Moment hierarchy for a Kitaev–Γ-type model on a 1/4-depleted square lattice, K = (1, 1, 1, 1), Γ = −0.3

Spins 1/2 with Pauli matrices σ = (X, Y, Z) sit on an infinite square lattice with 1/4 of its sites removed. Its 2D cell has twelve sites (A1 to A8, B1 to B4), and A5(0,1) is A5 shifted by (0,1) cells. Each cell's 18 bonds form four symmetry classes:
class 1, K₁ = 1: x-bonds A1–A3, A2–A5(0,1), A4–A6(1,0), A7–A8(−1,−1) (making dimers)
class 2, K₂ = 1: y-bonds A1–A2, A3–A5; z-bonds A4–A8, A6–A7 (making dimers)
class 3, K₃ = 1: x-bonds B1–B2, B3–B4 (making dimers)
class 4, K₄ = 1: y-bonds A4–B2, A6–B3, A7–B4, A8–B1; z-bonds A1–B2, A2–B1, A3–B3, A5–B4 (making three-site paths)
H = Σ K σᵞᵢσᵞⱼ + Γ Σ (σᵅᵢσᵝⱼ + σᵝᵢσᵅⱼ) counts each bond once, with Γ = −0.3. Here γ is the bond's own axis, and α and β are the other two. Bound the ground-state energy per site, e.

Bounds and proved ranges are rounded outwards (lower ends down, upper ends up). Gaps and percentages come from the printed numbers.

Let k₁, k₂, k₃, k₄ be the means of ⟨σᵞσᵞ⟩ over each class and g₁, g₂, g₃, g₄ those of ⟨σᵅσᵝ + σᵝσᵅ⟩ over each class. Then e = (1/3)k₁ + (1/3)k₂ + (1/6)k₃ + (2/3)k₄ − 0.1 g₁ − 0.1 g₂ − 0.05 g₃ − 0.2 g₄. A symmetry that permutes the bonds' axes permutes X, Y and Z with them, by a rotation that includes time reversal if the permutation is odd. One bond is diagonal in Bell states, with levels −1, −1, 1.6, 0.4. Term by term, e ≥ −(3/2) × 1 = −1.5000.

Any state bounds e from above. These repeat a unit along the given cell vectors, perhaps with commuting or disjoint gates on top, so that interval arithmetic can evaluate them on the infinite lattice.
optimized unit | repeated by | e ≤
twelve unentangled spins | (1,0) (0,1) | −0.7604
twelve spins with 18 commuting gates exp(−iθSᶻSᶻ), one a bond, in local axes | (1,0) (0,1) | −0.8471
one 12-site cluster | (1,0) (0,1) | −0.8484
two 12-site clusters joined by four 4-site gates | (2,0) (0,1) | −0.8654

The matrix ⟨P†Q⟩ over any list of operators is positive semidefinite in every state. A ground state averaged over symmetries keeps its energy, so entries can be equated under translations and 8 point operations, and many vanish or coincide by spin symmetries and time reversal. Optimizing over the remaining entries, or moments, is a semidefinite program, whose dual certificate is verified in interval arithmetic. Lists are centred on A1 and B1, with 1 included, and reach is the sum of an operator's sites' distances from the centre, in bonds. For example, with A1, A3, A2, B2 as sites 0 to 3, the matrix's real part includes
P \ Q | X₀ | X₁ | Y₃ | iZ₀Y₂ | iZ₀Z₁
X₀ | 1 | k₁ | ⟨X₀Y₃⟩ | k₂ | (1/2)g₁
X₁ | k₁ | 1 | ⟨X₁Y₃⟩ | 0 | (1/2)g₁
Y₃ | ⟨X₀Y₃⟩ | ⟨X₁Y₃⟩ | 1 | 0 | 0
iZ₀Y₂ | k₂ | 0 | 0 | 1 | ⟨Z₁Y₂⟩
iZ₀Z₁ | (1/2)g₁ | (1/2)g₁ | 0 | ⟨Z₁Y₂⟩ | 1

rung | operators added (how many at each centre) | moments | e ≥ | relative gap to −0.8654 | seconds
1 | X, Y, Z to reach 1 (12+12); H's own bond strings to reach 1 (9+9) | 58 | −1.0104 | 17% | <0.1
2 | X, Y, Z to reach 2 (27+24) | 178 | −1.0104 | 17% | <0.1
3 | other Pauli strings on bonds to reach 1 (18+18) | 178 | −0.9503 | 9.8% | <0.1
4 | products of spins two steps apart to reach 2 (72+63) | 1336 | −0.9384 | 8.4% | 1
5 | three-spin products to reach 2 (81+81) | 1336 | −0.9337 | 7.9% | 1
6 | H's own bond strings to reach 5 (54+45) | 4039 | −0.9185 | 6.1% | 18
Three-spin products live on connected triples.

Starting from rung 5's −0.9337, each group of operators is either dropped or extended by one shell:
operators | e ≥ if dropped | next reach (how many) | moments | e ≥ if extended
X, Y, Z | −0.9337 | not run | – | –
H's own bond strings | −0.9337 | 3 (27+27) | 2201 | −0.9293
other Pauli strings on bonds | −0.9337 | not run | – | –
products of spins two steps apart | −0.9466 | not run | – | –
three-spin products | −0.9384 | not run | – | –
Dropping products of spins two steps apart costs most, 0.0129 or 19% of that rung's gap. Adding other Pauli strings on bonds gained 0.0601 at first, but none of that is lost by dropping them now.

Rung 6 raises the −1.5000 found by hand to −0.9185, with a separate certificate that isn't printed. So −0.9185 ≤ e ≤ −0.8654, which is 0.1050 to 0.1581 below the unentangled state's −0.7604. Diagonalizing 12 sites with periods (1,0) (0,1) gives an uncertified −0.8884. Minimizing and maximizing a mean under rung 5 and e ≤ −0.8654 bounds it too.
symmetry-averaged mean | rung 6, uncertified | best trial state | proved range
k₁ | −0.473 | −0.360 | −0.839 to −0.003
k₂ | −0.607 | −0.647 | −0.919 to −0.084
k₃ | −0.624 | −0.704 | not run
k₄ | −0.479 | −0.387 | not run
g₁ | 0.369 | 0.383 | not run
g₂ | 0.197 | 0.213 | not run
g₃ | 0.125 | −0.015 | not run
g₄ | 0.360 | 0.479 | −0.174 to 0.785

At other values of Γ, rung 5 and a state with commuting gates, its repeating unit and angles chosen afresh for each row, give these bounds, beside some of the rung's uncertified means:
Γ | e ≥ | e ≤ | relative gap | g₁ | g₂ | g₃ | g₄
−0.9 | −1.3257 | −1.3055 | 1.5% | 0.74 | 0.34 | −0.08 | 0.77
−0.7 | −1.1674 | −1.1346 | 2.9% | 0.63 | 0.28 | −0.01 | 0.64
−0.5 | −1.0351 | −0.9795 | 5.7% | 0.50 | 0.24 | 0.06 | 0.50
−0.1 | −0.8744 | −0.7529 | 16% | 0.12 | 0.09 | 0.07 | 0.12
0.1 | −0.8754 | −0.7480 | 17% | −0.13 | −0.12 | −0.10 | −0.13
0.5 | −1.0662 | −1.0305 | 3.5% | −0.46 | −0.46 | −0.45 | −0.48